Choosing moments to bound the energy of a seven-site cluster with 10 bonds in the Hubbard model

The seven sites have one orbital each, and the 10 bonds are 1–2–3–4–5, 1–3, 1–4, 1–5, 1–6, 3–6 and 3–7. The Hamiltonian is H = −Σ tᵢⱼhᵢⱼ + U Σ nᵢ↑nᵢ↓, where hᵢⱼ = Σσ (c†ᵢσ cⱼσ + h.c.) hops along a bond. The hopping tᵢⱼ is 0.5 on 1–4, and 1 on the other bonds, with U = 8.

E₀ is the lowest energy of this finite lattice model with nine electrons. Which of nine families of constraints raise a lower bound on it most cheaply?

Bounds are rounded outwards (lower ones down, upper ones up). Unless stated otherwise, gaps and percentages come from the printed numbers.

The one-electron levels are −3.162, −0.865, −0.354, 0, 0.576, 1.730 and 2.075, so nine free electrons leave an open shell, with one in the orbital at 0.576, at a total of −8.19. With the interaction, the best determinant found gives E₀ ≤ 11.803, and a Lanczos vector of spin 1/2 over 735 determinants gives E₀ ≤ 10.933. Their difference, 0.870, serves as the correlation energy.

A ground state chosen with total Sᶻ = ½ makes the matrix ⟨A†B⟩ positive semidefinite for A, B in any list of operators, and has ⟨A†(Σnᵢ − 9)⟩ = ⟨A†(Sᶻ − ½)⟩ = 0, so the least ⟨H⟩ under these conditions is a lower bound. The first list has 1, cᵢσ, nᵢ, nᵢ↑nᵢ↓, cᵢ↑cᵢ↓, the spins Sᵢ and their adjoints. Averaging over the symmetry (2↔6) leaves 223 unknown moments, and the bound is 7.825. No state has the optimal moments found. They make site 3 empty, single and double with probabilities p₀ = 0.000, p₁ = 1.000 and p₂ = 0.000, for which Cauchy–Schwarz limits √(⟨h₁₃⟩² + ⟨h₂₃⟩² + ⟨h₃₄⟩² + ⟨h₃₆⟩² + ⟨h₃₇⟩²) to √(8p₁)(√p₀ + √p₂) = 0.00, yet they have √(0.406² + 0.732² + 0.866² + 0.732² + 1.208²) = 1.86.

At site 4 the equations of motion are
  [c₄↑, H] = −0.5c₁↑ − c₃↑ − c₅↑ + 8n₄↓c₄↑,
  [n₄↓c₄↑, H] = 8n₄↓c₄↑ − 0.5(n₄↓c₁↑ − S⁻₄c₁↓ + c†₁↓c₄↑c₄↓) − (n₄↓c₃↑ − S⁻₄c₃↓ + c†₃↓c₄↑c₄↓) − (n₄↓c₅↑ − S⁻₄c₅↓ + c†₅↓c₄↑c₄↓).
They suggest some of these nine candidates, each taken together with adjoints, spin-rotated images and i ↔ j:
- Hubbard operators: nᵢ↓cᵢ↑ on the 7 sites
- bond hops: c†ᵢσ cⱼσ′ on the 10 bonds
- spin-dressed electrons: Sᶻᵢcⱼ↑ + S⁻ᵢcⱼ↓ on the 10 bonds
- charge-dressed electrons: nᵢcⱼ↑ on the 10 bonds
- spin-3/2 operators: S⁺ᵢcⱼ↓ on the 10 bonds
- electron triples: cᵢ↑cᵢ↓cⱼ↑ on the 10 bonds
- distant spin dressings: Sᶻᵢcₖ↑ + S⁻ᵢcₖ↓ on the 10 pairs i, k two bonds apart
- two-site density matrices: ρ ⪰ 0 on the 10 bonds
- three-site density matrices: ρ ⪰ 0 on the 18 connected triples

Each round tries every candidate left. The table gives the share of the remaining gap that it closes, and in brackets the moments that it adds. Of those that close at least 2% and a third of the round's largest share, the best per added moment is kept. A row ends when its family is kept, and too large means over 3500 moments. We stop after six rounds. Figures for sets whose bounds aren't printed use unrounded values.

candidate | round 1 | round 2 | round 3 | round 4 | round 5 | round 6
Hubbard operators | 69% (94) | 61% (46)
bond hops | 65% (526) | 50% (494) | 16% (494) | 8% (367) | 1% (293) | 4% (228)
spin-dressed electrons | 0.1% (429) | 19% (381) | 62% (499)
charge-dressed electrons | 20% (380) | 16% (332) | 32% (432) | 28% (631)
spin-3/2 operators | 0.1% (618) | 4% (578) | 4% (696) | 11% (605) | 12% (768) | 12% (813)
electron triples | 0% (368) | 0.1% (336) | 0% (336) | 0.2% (298) | 1% (260) | 1% (260)
distant spin dressings | <0.1% (355) | 2% (355) | 19% (418) | 26% (763) | 25% (961)
two-site density matrices | 41% (48)
three-site density matrices | 77% (2095) | 61% (2047) | 47% (2007) | 35% (1660) | 27% (1356) | too large

round | added | moments | largest block | seconds for the kept set | E₀ ≥ | gap/correlation energy
1 | two-site density matrices | 271 | 17 | 0.2 | 9.086 | 212%
2 | Hubbard operators | 317 | 17 | 0.2 | 10.214 | 83%
3 | spin-dressed electrons | 816 | 28 | 0.7 | 10.662 | 31%
4 | charge-dressed electrons | 1447 | 44 | 2.5 | 10.738 | 22%
5 | distant spin dressings | 2408 | 57 | 12 | 10.787 | 17%
6 | bond hops | 2636 | 57 | 12 | 10.793 | 16%

The spin-dressed electrons work together with the two-site density matrices: they raise the bound by 0.002 in round 1, but by 0.352 in round 2. Once the Hubbard operators are in, the gain from bond hops falls from 0.919 to 0.112. Leaving one family out of the final set multiplies its gap by 1.00 (two-site density matrices), 4.1 (Hubbard operators), 2.4 (spin-dressed electrons), 1.36 (charge-dressed electrons), 1.38 (distant spin dressings) and 1.04 (bond hops).

Here are some uncertified moments of the optima found, beside the symmetry-averaged trial state's. Spin correlations are left out where the energy needn't fix them yet.

moment | round 1 | round 2 | round 6 | trial state
⟨n₁⟩ | 1.174 | 1.277 | 1.288 | 1.294
⟨n₂⟩ | 1.295 | 1.240 | 1.298 | 1.324
⟨n₃⟩ | 1.185 | 1.306 | 1.297 | 1.294
⟨n₄⟩ | 1.337 | 1.342 | 1.330 | 1.321
⟨n₅⟩ | 1.343 | 1.383 | 1.330 | 1.321
⟨n₁↑n₁↓⟩ | 0.194 | 0.286 | 0.313 | 0.323
⟨n₂↑n₂↓⟩ | 0.297 | 0.250 | 0.306 | 0.332
⟨n₃↑n₃↓⟩ | 0.202 | 0.319 | 0.329 | 0.328
⟨n₄↑n₄↓⟩ | 0.344 | 0.350 | 0.341 | 0.335
⟨n₅↑n₅↓⟩ | 0.355 | 0.388 | 0.344 | 0.338
⟨h₁₂⟩ | 0.844 | 0.723 | 0.737 | 0.769
⟨h₁₃⟩ | 0.546 | 0.296 | 0.306 | 0.313
⟨h₁₄⟩ | 0.025 | 0.015 | −0.159 | −0.295
⟨h₁₅⟩ | 0.914 | 0.851 | 0.792 | 0.796
⟨h₂₃⟩ | 0.812 | 0.630 | 0.566 | 0.579
⟨S₁·S₂⟩ | – | – | −0.114 | −0.121
⟨S₁·S₃⟩ | – | – | 0.019 | 0.023
⟨S₁·S₄⟩ | – | – | −0.049 | −0.057
⟨S₁·S₅⟩ | – | – | −0.155 | −0.174

The mean occupations per one-electron orbital, each rounded on its own, are:

level | round 1 | round 2 | round 6 | trial state
−3.162 | 1.974 | 1.988 | 1.925 | 1.906
−0.865 | 1.959 | 1.940 | 1.846 | 1.810
−0.354 | 1.879 | 1.762 | 1.651 | 1.604
0.000 | 1.862 | 1.343 | 1.580 | 1.722
0.576 | 1.020 | 1.069 | 1.166 | 1.185
1.730 | 0.213 | 0.484 | 0.444 | 0.399
2.075 | 0.093 | 0.414 | 0.388 | 0.375

With the multipliers checked in interval arithmetic, the families kept give 10.793 ≤ E₀ ≤ 10.933. For other values of U, here is the bracket with the first list and Hubbard operators, and the share of it that one more family closes. Families that would need 1800 moments or more in the original model are left out.

U | −8 | −2 | 1 | 2 | 4 | 16
E₀ ≤ | −36.108 | −14.422 | −5.347 | −2.698 | 2.153 | 27.440
E₀ ≥ | −37.197 | −14.684 | −5.409 | −2.897 | 1.638 | 26.166
bond hops | 18% | 41% | 36% | 31% | 28% | 20%
spin-dressed electrons | 16% | 38% | 62% | 65% | 68% | 70%
charge-dressed electrons | 36% | 50% | 48% | 44% | 44% | 47%
spin-3/2 operators | 9% | 7% | 9% | 8% | 5% | 1%
electron triples | 0% | 0% | 0% | 0% | 0% | 0%
distant spin dressings | 3% | 11% | 22% | 21% | 17% | 14%
two-site density matrices | 21% | 18% | 25% | 25% | 25% | 23%